Model of an ion on its second red and first blue sidebands with a Stark term: bounds on ⟨a†a⟩

A doublet (σz = ±1, σ₊ = σ₋† = |↑⟩⟨↓|) couples to an untruncated oscillator a. In units of a's quantum,
H = a†a + 0.25σz + 0.25σz a†a + 0.4(a²σ₊ + a†²σ₋) + 0.4(a†σ₊ + aσ₋).
Enclose ⟨a†a⟩ in the lowest of the states that H connects to |0,↓⟩ (no quanta).

Bounds are rounded outwards (lower ones down, upper ones up), and pivots are rounded down. Widths come from the printed numbers.

a²σ₊ annihilates |0,↓⟩, and a†σ₊ and a†²σ₋ alternately generate |0,↓⟩, |1,↑⟩, |3,↓⟩, |4,↑⟩, |6,↓⟩, …. In this chain d(n) = ⟨n|H|n⟩ and β(n) = ⟨n−1|H|n⟩², counting sites from 0.
|3j,↓⟩: d(2j) = 3j − 0.25 − 0.25(3j) = 2.25j − 0.25, β(2j) = 0.16(3j)(3j−1).
|3j+1,↑⟩: d(2j+1) = (3j+1) + 0.25 + 0.25(3j+1) = 3.75j + 1.5, β(2j+1) = 0.16(3j+1).
Thus d = −0.25, 1.5, 2, 5.25, 4.25, 9, 6.5, 12.75, … and β = 0, 0.16, 0.96, 0.64, 4.8, 1.12, 11.52, 1.6, ….

The lowest state is a trial state for H + εa†a, whose lowest level therefore obeys E(ε) ≤ E(0) + ε⟨a†a⟩. So E(0) is needed from above, and E(±ε) from below. The state ψ = (100, −28, 12, −2, 1) has Σψ² = 10933 and Σdψ² = −2500 + 1176 + 288 + 21 + 4.25 = −1010.75, and the links subtract 2(2800√0.16 + 336√0.96 + 24√0.64 + 2√4.8) ≥ 2945.5, so ⟨H⟩ ≤ (−1010.75 − 2945.5)/10933 ≤ −0.3618. Its own value of a†a, (784 + 432 + 16 + 6)/10933 ≈ 0.113, is no bound.

For ε = 0.05, d(2j) = 2.4j − 0.25 and d(2j+1) = 3.9j + 1.55. For any weight q > 0, a link can lower the energy by at most qψ(n)² + (β/q)ψ(n−1)², by a completed square. So H ≥ diag R, with R(n) = d(n) − q(n) − β(n+1)/q(n+1) and q(0) = 0. The weights q(2j) = 0.64(3j) and q(2j+1) = 0.64(3j+1) give
R(2j) = 2.4j − 0.25 − 0.64(3j) − 0.25 = 0.48j − 0.5,
R(2j+1) = 3.9j + 1.55 − 0.64(3j+1) − 0.25(3j+2) = 1.23j + 0.41.
Beyond site 4, R(n) ≥ R(6) = 0.94 ≥ x = −0.3567, so there the pivots of H − x, eliminated inwards by p(n) = d(n) − x − β(n+1)/p(n+1), are at least q(n). From q(5) = 4.48, rounding down:
p(4): 4.9067 − 1.12/4.48 → 4.6567
p(3): 5.8067 − 4.8/4.6567 → 4.7759
p(2): 2.5067 − 0.64/4.7759 → 2.3726
p(1): 1.9067 − 0.96/2.3726 → 1.502
p(0): 0.1067 − 0.16/1.502 → 0.0001
All are positive, so E(0.05) ≥ −0.3567.

For ε = −0.05, d(2j) = 2.1j − 0.25 and d(2j+1) = 3.6j + 1.45. The same q gives R(2j) = 0.18j − 0.5 and R(2j+1) = 0.93j + 0.31. Beyond site 4, R(n) ≥ R(6) = 0.04 ≥ x = −0.3683, and from q(5) = 4.48:
p(4): 4.3183 − 1.12/4.48 → 4.0683
p(3): 5.4183 − 4.8/4.0683 → 4.2384
p(2): 2.2183 − 0.64/4.2384 → 2.0672
p(1): 1.8183 − 0.96/2.0672 → 1.3539
p(0): 0.1183 − 0.16/1.3539 → 0.0001
So E(−0.05) ≥ −0.3683.

Hence ⟨a†a⟩ ≥ (−0.3567 + 0.3618)/0.05 = 0.102 and ⟨a†a⟩ ≤ (−0.3618 + 0.3683)/0.05 = 0.13. With more digits in the energies, and ⟨a†a⟩ ≈ 0.116 as the scale:
last site kept | ε | lower | upper | width/⟨a†a⟩
2 | ±0.1 | 0.07 | 0.80 | 6.3
2 | ±0.01 | −0.23 | 0.47 | 6.0
2 | ±0.001 | −3.32 | 3.56 | 59
4 | ±0.1 | 0.10 | 0.49 | 3.4
4 | ±0.01 | 0.1115 | 0.1202 | 0.075
4 | ±0.001 | 0.089 | 0.142 | 0.46
8 | ±0.1 | 0.101 | 0.137 | 0.31
8 | ±0.01 | 0.1140 | 0.1175 | 0.030
8 | ±0.001 | 0.11553 | 0.11588 | 0.0030

The curvature −E″(0) ≈ 0.34 adds about 0.34|ε| to the width at small ε, while errors in the energies are divided by |ε|. From the row with last site 8 and ε = ±0.001, 0.11553 ≤ ⟨a†a⟩ ≤ 0.11588.